Quantum free energy of a curved valley at T = 1/2

With ħ and Boltzmann's constant 1, H = (p_x² + p_y²)/2 + V on the whole plane, and V = 2x² + 2y² + (1/8)(x² − y)². Bound F = −T ln Z, where Z = tr e^(−H/T).

Bounds are rounded outwards (lower ones down, upper ones up), and the gaps between them come from the printed numbers, unless stated otherwise.

Expanded, V = (1/8)x⁴ − (1/4)x²y + 2x² + (17/8)y².

Take a Gaussian state centred at 0 with covariances [1/4, 0; 0, 1/4] in position and [11/10, 0; 0, 11/10] in momentum. By Wick, ⟨x⁴⟩ = 3/16, ⟨x²y⟩ = 0, ⟨x²⟩ = 1/4 and ⟨y²⟩ = 1/4, so ⟨H⟩ = 11/10 + 3/128 + 1/2 + 17/32 = 1379/640. The covariances' product has eigenvalues (n + ½)² = 11/40, 11/40, and those Bose occupations give the entropy S = Σ[(n + 1)ln(n + 1) − n ln n] ≈ 0.2306. Any state has ⟨H⟩ − TS ≥ F (Gibbs–Bogoliubov), so F ≤ 2.0394.

Oscillator states |n,m⟩ of frequencies 2 and 2 have ⟨H⟩ = (3/64)n² + (131/64)n + (33/16)m + 263/128, whose lowest values are 2.055, 4.117, 4.148, 6.180, 6.211, 6.336. By Peierls's inequality their Boltzmann factors sum to at most Z, so all those with n, m ≤ 17 together give F ≤ 2.0390.

From below, V = (25/12)x² + 2y² − (1/12)y − 1/72 + P with P = (1/8)(x² − y − 1/3)² ≥ 0. Dropping P lowers every level, and leaves a harmonic well with floor −17/1152 at (0, 1/48) and ω² = 4, 25/6. The floor plus Σ T ln(2 sinh(ω/2T)), about −0.0148 + 0.9908 + 1.0121, gives F ≥ 1.9881.

Golden–Thompson, tr e^(A+B) ≤ tr e^A e^B, puts F above its classical value: Z ≤ (T/2π) ∫e^(−V/T). The first factor is 0.07958, and interval arithmetic puts the integral at most 0.7541, so F ≥ 1.4066.

Jensen's inequality for paths about their centroid (Feynman–Hibbs) smears V with variance 1/(12T) = 1/6 into (1/8)x⁴ − (1/4)x²y + (17/8)x² + (17/8)y² − (1/24)y + 67/96. The same formula then bounds Z from below, with an integral of at least 0.1815, so F ≤ 2.1188.

Another split, picked for its gap in a larger basis, is V = (5/2)x² + 2y² − (1/2)y − 1/2 + P with P = (1/8)(x² − y − 2)². Now keep P, and let Π project on the harmonic well's states of few quanta. The levels of ΠHΠ bound F from above. Replacing P by the smaller PΠ(ΠPΠ)⁻¹ΠP (Bazley–Fox) bounds it from below, and changes only finitely many harmonic levels, so the rest sum exactly. Gaps are relative to the estimated mean energy above V's minimum, Δ ≈ 2.12.
quanta | states | F ≥ | F ≤ | gap/Δ | time
1 | 3 | 2.0356 | 2.0409 | 0.25% | <0.01 s
2 | 6 | 2.03636 | 2.03674 | 0.018% | <0.01 s
4 | 15 | 2.036385 | 2.036401 | 0.00075% | <0.01 s
6 | 28 | 2.0363864 | 2.0363867 | 1.4×10⁻⁵% | 0.01 s
8 | 45 | 2.0363864 | 2.0363865 | 4.7×10⁻⁶% | 0.01 s
With 15 states the first levels lie in [2.0523, 2.0524], [4.1128, 4.1130], [4.1349, 4.1356], [6.1732, 6.1738], [6.193, 6.196], [6.294, 6.298]. With the first split, 45 states would leave an unrounded gap of 5.3×10⁻⁷% of Δ.

These are the bounds on F over a range of temperatures, with each simple method's parameters chosen anew.
T | harmonic: F ≥ | classical: F ≥ | 45 states | Gaussian: F ≤ | Peierls: F ≤ | Hibbs: F ≤
1 | 1.716 | 1.436 | [1.784, 1.785] | 1.788 | 1.789 | 1.797
1/2 | 1.988 | 1.406 | [2.036, 2.037] | 2.040 | 2.039 | 2.119
1/4 | 2.005 | 1.048 | [2.052, 2.053] | 2.055 | 2.055 | 2.479
1/8 | 2.007 | 0.697 | [2.052, 2.053] | 2.055 | 2.054 | 3.625